Proving the ground-state spin of a ligand-bridged pair of spin-3/2 ions, with an extra electron as the hopping varies

The cluster has seven orbitals and nine electrons, with model parameters in eV:
- ions A and B: orbitals d₁, d₂ and d₃ at ε = −9.8; U = 5, J = 0.8
- ligand L: orbital p at ε = −4; U = 4
Each atom has Σ εᵢnᵢ + U Σ nᵢ↑nᵢ↓, plus Kanamori's (U − 5J/2)nᵢnⱼ − 2J Sᵢ·Sⱼ + J(c†ᵢ↑c†ᵢ↓cⱼ↓cⱼ↑ + h.c.) for each pair of its orbitals. The hopping −t Σσ (c†ᵢσ cⱼσ + h.c.) has t = 1.2 for A(d₁)–L(p) and B(d₁)–L(p).

Let H(λ) be this Hamiltonian with every hopping multiplied by λ. E(S) is the finite model's lowest energy with nine electrons and total spin S. Which spin is lowest at each point of 0.6 ≤ λ ≤ 1.6?

Lower bounds are rounded down, intervals where the spin is proved are rounded inwards, and those that contain a crossing outwards. Percentages come from the printed intervals.

Values on a grid prove nothing in between, but each E is a minimum of functions linear in λ, and so is concave. It therefore lies above the chord through any two lower bounds, between their points, and below the straight line ⟨H(λ)⟩ of any one trial state, whose slope is that state's hopping energy per unit λ. The lower bounds below come from verified Cholesky factorizations (the numbers of multiplets are 490 for S = 1/2 and 21 for S = 5/2; 0.2 s in all), and the lines from the lowest state at each point, rounded upwards.

λ | E(1/2) ≥ | line above E(1/2) | E(5/2) ≥ | line above E(5/2) | other spins ≥
0.6 | −45.5633 | −44.8547 − 1.1808λ | −45.6272 | −44.9006 − 1.2107λ | −45.5738
1 | −46.1653 | −44.3667 − 1.7985λ | −46.1698 | −44.7076 − 1.462λ | −46.1095
1.012 | −46.1870 | −44.351 − 1.8141λ | −46.1874 | −44.7031 − 1.4665λ | −46.1296
1.26 | −46.6738 | −44.0266 − 2.1009λ | −46.5606 | −44.6236 − 1.5372λ | −46.5853
1.6 | −47.4412 | −43.6065 − 2.3966λ | −47.0936 | −44.5455 − 1.5924λ | −47.3234

The lines above E(5/2) from λ = 0.6 and 1 meet at λ ≈ 0.768, at a height of −45.8304. The nearest rival chord, under E(1/2), is at −45.8161 there and clears both ends too, so S = 5/2 on that whole interval. The points were chosen one at a time, each near the middle of a long stretch that was still open. Using every interval's chords and the lines from its two ends, they decide this much:

point added | proved | share of the range left open
0.6 and 1.6 | S = 5/2 on (0.6, 0.69); S = 1/2 on (1.42, 1.6) | 73%
1 | S = 5/2 on (0.6, 1.006); S = 1/2 on (1.018, 1.247) and (1.285, 1.6) | 5.0%
1.26 | S = 5/2 on (0.6, 1.008); S = 1/2 on (1.016, 1.6) | 0.80%
1.012 | S = 5/2 on (0.6, 1.0123); S = 1/2 on (1.0138, 1.6) | 0.15%

The sextet and the doublet cross somewhere in 1.0123 ≤ λ ≤ 1.0138. At λ = 1.012 their lines' slopes are −1.4665 and −1.8141, so raising λ favours the doublet.